Entropy of a four-state model with exclusions on the square lattice

Each site of the infinite square lattice is in one of the states a, b, c, d. Nearest neighbours may not form the pairs ac, ad, bb, bd or cc, in either order. All allowed configurations have weight 1. Bound κ = lim Z^(1/N), where Z sums these weights on a rectangle of N sites with free boundaries. The entropy per site is ln κ.

Bounds are rounded outwards (lower ones down, upper ones up), and the gaps between them come from the printed numbers.

Let λₙ and μₙ be the growth factors of Z per row on an open strip and on a cylinder, with rows of n sites. Building Z column by column instead uses a matrix S that is symmetric, because the weights are mirror symmetric. Rayleigh's principle for S, with half of a strip as trial vector, gives κ^(n−m) ≥ λₙ/λₘ for odd m < n, and tr Sⁿ gives κⁿ ≤ μₙ for even n (Calkin–Wilf).

Each growth factor is the top eigenvalue of a transfer matrix T. Rows equivalent under spatial symmetry or exchanging a with d and b with c form one class. Entry (i, j) sums the weights of all rows of class j that can follow one of class i. Rows that are forbidden, or that nothing can follow, are left out.

Strip of 1, on a, b: T = [1 1; 1 1], so λ₁ = 2.
Strip of 2, on aa, ab, bc: T = [1 2 0; 1 1 1; 0 2 1], so λ₂ = 3. Closing it changes nothing, so μ₂ = λ₂.
Strip of 3, on aaa, aab, aba, abc, bab, bcb: T = [1 2 1 0 1 0; 1 1 1 1 0 0; 1 2 0 0 1 1; 0 1 0 1 1 1; 1 0 1 2 0 1; 0 0 1 2 1 1] has the characteristic factor x² − 5x + 2, so λ₃ = (5 + √17)/2 ≈ 4.5616.
Cylinder of 3, on aaa, aab: T = [1 3; 1 2], so μ₃ = (3 + √13)/2 ≈ 3.3028.
Strip of 4, on aaaa, aaab, aaba, aabc, abab, abcb, abcd, baab, babc, bcbc: T = [1 2 2 0 2 0 0 1 0 0; 1 1 2 1 1 0 0 0 1 0; 1 2 1 0 1 1 0 1 0 0; 0 1 0 0 1 1 1 1 0 0; 1 1 1 1 1 1 0 0 1 1; 0 0 1 1 1 1 0 0 2 1; 0 0 0 2 0 0 0 0 2 1; 1 0 2 2 0 0 0 0 0 0; 0 1 0 0 1 2 1 0 1 1; 0 0 0 0 2 2 1 0 2 1] has the characteristic factor x³ − 9x² + 15x − 6, so λ₄ ≈ 6.9720.
Cylinder of 4, on aaaa, aaab, abab, abcb, bcbc: T = [1 4 2 0 0; 1 3 1 1 0; 1 2 1 2 1; 0 1 1 3 1; 0 0 2 4 1] has the characteristic factor x² − 7x + 4, so μ₄ = (7 + √33)/2 ≈ 6.3723.

Each eigenvalue lies between a Rayleigh quotient and the largest ratio (Tv)ᵢ/vᵢ of a positive vector (Collatz–Wielandt), and what follows uses those enclosures unrounded, or the exact values. The table takes the best m, and gives the least gap so far in ln κ over the entropy, Δ ≈ 0.44 per site. The time at n = 5 includes finding μ₅.
n | m | κ ≥ | κ ≤ | gap/Δ | time
2 | 1 | 1.5000 | 1.7321 | 33% | <0.01 s
3 | 1 | 1.5102 | – | 31% | <0.01 s
4 | 3 | 1.5284 | 1.5889 | 8.8% | 0.01 s
5 | 3 | 1.5303 | – | 8.5% | 0.03 s
6 | 5 | 1.5344 | 1.5617 | 4.0% | 0.07 s
7 | 5 | 1.5350 | – | 3.9% | 0.06 s
8 | 7 | 1.5366 | 1.5521 | 2.3% | 2 s
9 | 7 | 1.5369 | – | 2.2% | 2 s

Parity matters here: μ₃^(1/3) = 1.489 is below κ. The trial vector may also weight the states a, b, c, d along each side of the strip: (6, 5, 4, 2) lifts √(λ₃/λ₁) from 1.5102 to 1.5357, and (6, 5, 5, 3) lifts √(λ₅/λ₃) from 1.5303 to 1.5384.

Altogether 1.5384 ≤ κ ≤ 1.5521, so 0.4307 ≤ ln κ ≤ 0.4397.